Anticommutation bounds for Ising bonds with mixed axes on a closed ladder of 4 rungs with crossed diagonals

With Pauli matrices X, Y, Z on 8 sites, H is the sum of
3XᵢXⱼ on i–j = 1–5, 1–6, 1–8, 2–5, 2–6, 2–7, 3–6, 3–7, 3–8, 4–5, 4–7, 4–8, 5–6, 5–8, 6–7, 7–8
ZᵢZⱼ on i–j = 1–2, 1–4, 2–3, 3–4
Bound its lowest eigenvalue E₀.

Bounds, including those on the stars' eigenvalues, are rounded outwards (lower ones down, upper ones up). Percentages come from the printed bounds.

The 20 terms alone give E₀ ≥ −16×3 − 4×1 = −52. If strings P anticommute in pairs, (Σ cP)² = Σ c². Split H into such groups, and add up their minima:
  3X₁X₅ + Z₁Z₂ ≥ −√10
  3X₁X₈ + Z₁Z₄ ≥ −√10
  3X₃X₈ + Z₂Z₃ ≥ −√10
  3X₄X₈ + Z₃Z₄ ≥ −√10
  the 12 terms left, one by one, ≥ −36
So E₀ ≥ −4×√10 − 12×3 ≥ −48.650.

Halving some terms between two groups does better:
  3X₁X₅ + 0.5Z₁Z₂ ≥ −√9.25
  3X₁X₆ + 0.5Z₁Z₄ ≥ −√9.25
  3X₂X₅ + 0.5Z₁Z₂ ≥ −√9.25
  3X₂X₆ + 0.5Z₂Z₃ ≥ −√9.25
  3X₃X₆ + 0.5Z₂Z₃ ≥ −√9.25
  3X₃X₈ + 0.5Z₃Z₄ ≥ −√9.25
  3X₄X₅ + 0.5Z₃Z₄ ≥ −√9.25
  3X₄X₈ + 0.5Z₁Z₄ ≥ −√9.25
  the 8 terms left, one by one, ≥ −24
So E₀ ≥ −8×√9.25 − 8×3 ≥ −48.332.

Or split H into stars, each with half of each of one site's bonds. Their lowest eigenvalues are at least −4.61 for {1,2,3,4} and −7.5 for {5,6,7,8}, so E₀ ≥ −48.44.

From above, take a stabilizer state with X₁X₆ = X₁X₈ = X₂X₅ = X₂X₇ = X₃X₆ = X₄X₅ = X₅X₆ = −1. Then X₃X₈ = X₁X₆·X₁X₈·X₃X₆ = −1, X₄X₇ = X₂X₅·X₂X₇·X₄X₅ = −1, X₅X₈ = X₁X₆·X₁X₈·X₅X₆ = −1, X₆X₇ = X₂X₅·X₂X₇·X₅X₆ = −1, X₇X₈ = X₁X₆·X₁X₈·X₂X₅·X₂X₇·X₅X₆ = −1, X₁X₅ = X₁X₆·X₅X₆ = +1 (frustrated), X₂X₆ = X₂X₅·X₅X₆ = +1 (frustrated), X₃X₇ = X₂X₅·X₂X₇·X₃X₆·X₅X₆ = +1 (frustrated) and X₄X₈ = X₁X₆·X₁X₈·X₄X₅·X₅X₆ = +1 (frustrated). The other 4 terms average 0, as each anticommutes with one of these (Z₁Z₂ with X₁X₆, Z₁Z₄ with X₁X₆, Z₂Z₃ with X₂X₅, Z₃Z₄ with X₃X₆). So E₀ ≤ −12×3 + 4×3 = −24.

Diagonalization certifies −24.34679 ≤ E₀ ≤ −24.34678. Relative to that upper bound, the groups are 98.5% off, the stars 99.0% and the stabilizer state 1.4%. A moment bound minimizes ⟨H⟩ requiring only ⟨O†O⟩ ≥ 0, for O in the span of 1 and:
  the 24 single Paulis (11 moments after symmetry): E₀ ≥ −31.001, 27% off
  the 20 terms, knowing only which anticommute (Lovász): E₀ ≥ −48.222, 98.1% off
  the terms, with their true products (27 moments): E₀ ≥ −24.650, 1.2% off
  + all strings on a site or bond (62 moments, 0.1 s): E₀ ≥ −24.34684, <0.001% off
  + products of touching terms (69 moments, 0.1 s): E₀ ≥ −24.34679, <0.001% off
  + products of any two terms (106 moments, 0.8 s): E₀ ≥ −24.34679, <0.001% off

Uncertified means of each type of term:
term | Lovász | last relaxation | a ground state
XX | −0.996 | −0.492 | −0.492
ZZ | −0.110 | −0.180 | −0.180